Three-index conditions on a few orbitals: ClPP, (7e, 5o)

The model geometry is Cs, with these bond lengths in Å: P1–P2 2.00; P2–Cl 2.09. Angle: Cl–P2–P1 106°. H is the Coulomb Hamiltonian of 7 electrons in the 5 natural orbitals of a ²A′ CASSCF/cc-pVDZ solution, with 20 inner orbitals (16 a′, 4 a″) kept full. This finite model is defined by its integrals in double precision, and its lower bounds say nothing about the continuum.

Orbitals (Cs labels; main atomic weights):
1 (a′): on P1; P1 3s 50%, P1 3p 29%
2 (a′): on P2; P2 3s 44%, P2 3p 33%
3 (a″): π(P1–P2); P1 3p 50%, P2 3p 47%
4 (a′): P1 3p
5 (a″): π*(P1–P2); P1 3p 50%, P2 3p 48%

The determinant Φ with occupations |22210⟩ and unpaired spins up lies at −1140.9622 hartree. E is H's lowest doublet eigenvalue, in millihartree (mEh) from there, and −E will be called the correlation energy. On which orbitals must T1 and T2′ be imposed to mend the DQG lower bound?

Energy bounds are rounded outwards (lower ones down, upper ones up). The gaps and percentages that follow come from the printed numbers, and are rounded up where marked ≤.

⟨H⟩ is linear in the one- and two-electron density matrices (the moments), so its minimum under conditions that every state obeys is a lower bound, here certified in interval arithmetic. The minimizing moments are called the optimum. With annihilators a, occupations n = a†a and their total N, ⟨B†B⟩ ≥ 0 for any linear combination B of monomials aa (D), a†a† (Q) or a†a (G). For aaa (T1) or a†aa (T2), the three-electron terms cancel in ⟨B†B + BB†⟩ ≥ 0. T2′ is ⟨B†B + CC†⟩ ≥ 0, where C is of type a†aa and B adds single annihilators to it. With S_z = S = 1/2, the sum rules are ⟨X(N↑ − 4)⟩ = ⟨X(N↓ − 3)⟩ = ⟨XS₊⟩ = 0 for X = 1 or a†a.

Full CI (20 ²A′ functions) gives a state Ψ with the leading weights |22210⟩ 0.923, |22012⟩ 0.057, |22111⟩ 0.013, |20212⟩ 0.0025, |21121⟩ 0.0023, |02212⟩ 0.0012 and occupations 1.997, 1.992, 1.870, 1.003, 0.138. Ψ proves E ≤ −31.4583 and is numerically exact, so a lower bound's gap to that is its own slack. DQG gives E ≥ −31.5503 in 0.1 s, a gap of 0.0920 mEh, or 0.29% of the correlation energy.

Restricted to k orbitals, T1 and T2′ are matrices with one row for each operator, or C(2k,3) + 2k C(2k,2) + 2k rows. The DQG optimum, with (uncertified) occupations 1.996, 1.992, 1.870, 1.004, 0.138, violates them by over 10⁻⁵ on 1 of the 10 pairs, 8 of the 10 triples and 5 of the 5 quadruples of orbitals. An eigenvalue is the least value of a condition's mean square over B with coefficients of norm 1. Each line below adds the conditions on one of the most violated sets to DQG, or on all sets of a size at once, as separate matrices.
orbitals | rows | lowest eigenvalue | E ≥ | DQG gap closed
{2,4} | 32 | −0.00007 | −31.5493 | 1.1%
{3,4,5} | 116 | −0.00030 | −31.5356 | 16%
{1,2,4} | 116 | −0.00019 | −31.5399 | 11%
{2,3,5} | 116 | −0.00008 | −31.5487 | 1.7%
{2,3,4,5} | 288 | −0.00049 | −31.4919 | 63%
{1,3,4,5} | 288 | −0.00042 | −31.5198 | 33%
{1,2,3,5} | 288 | −0.00038 | −31.4876 | 68%
{1,2,3,4} | 288 | −0.00019 | −31.5364 | 15%
all pairs | 320 | – | −31.5492 | 1.2%
all triples | 1160 | – | −31.5180 | 35%
all quadruples | 1440 | – | −31.4670 | 91%

Now grow the best of those quadruples, 1 [on P1], 2 [on P2], 3 [π(P1–P2)] and 5 [π*(P1–P2)], by adding each time the orbital that exposes the lowest eigenvalue. The DQG optimum violates T1 on the set. Take B₁ = a₃↓a₁↓a₁↑, B₂ = a₃↓a₂↑a₁↓, B₃ = a₃↓a₂↓a₂↑ and B₄ = a₅↓a₅↑a₃↓ (braces are anticommutators).
rounded mean of | Ψ | DQG
{B₁†, B₁} = n₁↑n₁↓n₃↓ + (1−n₁↑)(1−n₁↓)(1−n₃↓) = 1 − n₁↑ − n₁↓ − n₃↓ + n₁↑n₁↓ + n₁↑n₃↓ + n₁↓n₃↓ | 0.929645 | 0.929762
{B₂†, B₂} = n₁↓n₂↑n₃↓ + (1−n₁↓)(1−n₂↑)(1−n₃↓) | 0.927199 | 0.927231
{B₃†, B₃} = n₂↑n₂↓n₃↓ + (1−n₂↑)(1−n₂↓)(1−n₃↓) | 0.927074 | 0.926687
{B₄†, B₄} = n₃↓n₅↑n₅↓ + (1−n₃↓)(1−n₅↑)(1−n₅↓) | 0.003915 | 0.003716
{B₁†, B₂} = −[n₁↓n₃↓ − (1−n₁↓)(1−n₃↓)]a†₁↑a₂↑ = (1 − n₁↓ − n₃↓)a†₁↑a₂↑ | 0.000327 | 0.000260
{B₁†, B₃} = [n₃↓ + (1−n₃↓)]a†₁↑a†₁↓a₂↓a₂↑ = a†₁↑a†₁↓a₂↓a₂↑ | 0.001728 | 0.001702
{B₁†, B₄} = [n₃↓ + (1−n₃↓)]a†₁↑a†₁↓a₅↓a₅↑ = a†₁↑a†₁↓a₅↓a₅↑ | −0.033301 | −0.033215
{B₂†, B₃} = −[n₂↑n₃↓ − (1−n₂↑)(1−n₃↓)]a†₁↓a₂↓ = (1 − n₂↑ − n₃↓)a†₁↓a₂↓ | −0.000546 | −0.000729
{B₂†, B₄} = [n₃↓ + (1−n₃↓)]a†₁↓a†₂↑a₅↓a₅↑ = a†₁↓a†₂↑a₅↓a₅↑ | 0.007369 | 0.008289
{B₃†, B₄} = [n₃↓ + (1−n₃↓)]a†₂↑a†₂↓a₅↓a₅↑ = a†₂↑a†₂↓a₅↓a₅↑ | −0.047942 | −0.047901
For B = 4B₁ − B₂ + 6B₃ + 112B₄, the last column gives ⟨B†B + BB†⟩ = 16×0.929762 + 0.927231 + 36×0.926687 + 12544×0.003716 − 8×0.000260 + 48×0.001702 − 896×0.033215 + 12×0.000729 − 224×0.008289 − 1344×0.047901 = −0.130297, against 2.450423 in Ψ.
The DQG optimum violates T2′ on the set. Take B₁ = a†₅↑a₃↓a₂↓, B₂ = a†₃↑a₅↓a₂↓ and B₃ = a†₃↑a₃↓a₂↓.
rounded mean of | Ψ | DQG
{B₁†, B₁} = n₂↓n₃↓(1−n₅↑) + (1−n₂↓)(1−n₃↓)n₅↑ = n₅↑ + n₂↓n₃↓ − n₂↓n₅↑ − n₃↓n₅↑ | 0.92340 | 0.92322
{B₂†, B₂} = n₂↓(1−n₃↑)n₅↓ + (1−n₂↓)n₃↑(1−n₅↓) | 0.05678 | 0.05685
{B₃†, B₃} = n₂↓(1−n₃↑)n₃↓ + (1−n₂↓)n₃↑(1−n₃↓) | 0.00311 | 0.00310
{B₁†, B₂} = −[n₂↓ + (1−n₂↓)]a†₃↑a†₃↓a₅↓a₅↑ = −a†₃↑a†₃↓a₅↓a₅↑ | 0.22881 | 0.22890
{B₁†, B₃} = −[n₂↓n₃↓ − (1−n₂↓)(1−n₃↓)]a†₃↑a₅↑ = (1 − n₂↓ − n₃↓)a†₃↑a₅↑ | 0.04582 | 0.04480
{B₂†, B₃} = [n₂↓(1−n₃↑) − (1−n₂↓)n₃↑]a†₅↓a₃↓ = (n₂↓ − n₃↑)a†₅↓a₃↓ | 0.01128 | 0.01068
For B = 3B₁ − 11B₂ − 5B₃, the last column gives ⟨B†B + BB†⟩ = 9×0.92322 + 121×0.05685 + 25×0.00310 − 66×0.22890 − 30×0.04480 + 110×0.01068 = −0.01127, against 0.02347 in Ψ. With 288 rows on {1,2,3,5} (0.4 s), E ≥ −31.4876: 68% of the DQG gap is closed.

Orbital 4 [P1 3p] comes last. The previous optimum violates T1 on the enlarged set. Take B₁ = a₃↓a₃↑a₁↓, B₂ = a₃↓a₃↑a₂↓, B₃ = a₅↑a₄↓a₃↓ and B₄ = a₅↓a₄↓a₃↑.
rounded mean of | Ψ | optimum
{B₁†, B₁} = n₁↓n₃↑n₃↓ + (1−n₁↓)(1−n₃↑)(1−n₃↓) = 1 − n₁↓ − n₃↑ − n₃↓ + n₁↓n₃↑ + n₁↓n₃↓ + n₃↑n₃↓ | 0.92591 | 0.92588
{B₂†, B₂} = n₂↓n₃↑n₃↓ + (1−n₂↓)(1−n₃↑)(1−n₃↓) | 0.92468 | 0.92465
{B₃†, B₃} = n₃↓n₄↓n₅↑ + (1−n₃↓)(1−n₄↓)(1−n₅↑) | 0.00402 | 0.00404
{B₄†, B₄} = n₃↑n₄↓n₅↓ + (1−n₃↑)(1−n₄↓)(1−n₅↓) | 0.00295 | 0.00304
{B₁†, B₂} = [n₃↑n₃↓ − (1−n₃↑)(1−n₃↓)]a†₁↓a₂↓ = −(1 − n₃↑ − n₃↓)a†₁↓a₂↓ | −0.00062 | −0.00058
{B₁†, B₃} = [n₃↓ + (1−n₃↓)]a†₁↓a†₃↑a₅↑a₄↓ = a†₁↓a†₃↑a₅↑a₄↓ | −0.01807 | −0.01850
{B₁†, B₄} = −[n₃↑ + (1−n₃↑)]a†₁↓a†₃↓a₅↓a₄↓ = −a†₁↓a†₃↓a₅↓a₄↓ | 0.01174 | 0.01270
{B₂†, B₃} = [n₃↓ + (1−n₃↓)]a†₂↓a†₃↑a₅↑a₄↓ = a†₂↓a†₃↑a₅↑a₄↓ | 0.03830 | 0.03878
{B₂†, B₄} = −[n₃↑ + (1−n₃↑)]a†₂↓a†₃↓a₅↓a₄↓ = −a†₂↓a†₃↓a₅↓a₄↓ | −0.02112 | −0.02241
{B₃†, B₄} = [n₄↓ + (1−n₄↓)]a†₃↓a†₅↑a₅↓a₃↑ = a†₃↓a†₅↑a₅↓a₃↑ | 0.00105 | 0.00104
For B = B₁ − 2B₂ + 29B₃ − 27B₄, the last column gives ⟨B†B + BB†⟩ = 0.92588 + 4×0.92465 + 841×0.00404 + 729×0.00304 + 4×0.00058 − 58×0.01850 − 54×0.01270 − 116×0.03878 − 108×0.02241 − 1566×0.00104 = −0.06560, against 0.10840 in Ψ.
The previous optimum violates T2′ on the enlarged set. Take B₁ = a†₄↑a₄↓a₂↓, B₂ = a†₁↑a₄↓a₂↓ and B₃ = a†₂↑a₄↓a₂↓.
rounded mean of | Ψ | optimum
{B₁†, B₁} = n₂↓(1−n₄↑)n₄↓ + (1−n₂↓)n₄↑(1−n₄↓) = n₄↑ − n₂↓n₄↑ + n₂↓n₄↓ − n₄↑n₄↓ | 0.01122 | 0.01113
{B₂†, B₂} = (1−n₁↑)n₂↓n₄↓ + n₁↑(1−n₂↓)(1−n₄↓) | 0.00260 | 0.00259
{B₃†, B₃} = (1−n₂↑)n₂↓n₄↓ + n₂↑(1−n₂↓)(1−n₄↓) | 0.00040 | 0.00035
{B₁†, B₂} = −[n₂↓n₄↓ − (1−n₂↓)(1−n₄↓)]a†₁↑a₄↑ = (1 − n₂↓ − n₄↓)a†₁↑a₄↑ | −0.00052 | −0.00051
{B₁†, B₃} = −[n₂↓n₄↓ − (1−n₂↓)(1−n₄↓)]a†₂↑a₄↑ = (1 − n₂↓ − n₄↓)a†₂↑a₄↑ | 0.00200 | 0.00200
{B₂†, B₃} = −[n₂↓n₄↓ − (1−n₂↓)(1−n₄↓)]a†₂↑a₁↑ = (1 − n₂↓ − n₄↓)a†₂↑a₁↑ | −0.00043 | −0.00042
For B = B₁ − B₂ − 6B₃, the last column gives ⟨B†B + BB†⟩ = 0.01113 + 0.00259 + 36×0.00035 + 2×0.00051 − 12×0.00200 − 12×0.00042 = −0.00170, against 0.00010 in Ψ. With 580 rows on {1,2,3,4,5} (0.8 s), E ≥ −31.4584: 99.9% of the DQG gap is closed, and 0.0001 mEh (≤ 0.00032% of the correlation energy) is left.

Leaving one orbital out loses part of the full gain, from DQG to T1 and T2′ on all orbitals:
orbital | occupation in Ψ | E ≥ | share of the full gain lost
1 [on P1] | 1.997 | −31.4919 | 36%
2 [on P2] | 1.992 | −31.5198 | 67%
3 [π(P1–P2)] | 1.870 | −31.5365 | 85%
4 [P1 3p] | 1.003 | −31.4876 | 32%
5 [π*(P1–P2)] | 0.138 | −31.5364 | 85%

So 4 of the 5 orbitals, with 50% of the rows, bring 68% of what all 5 gain.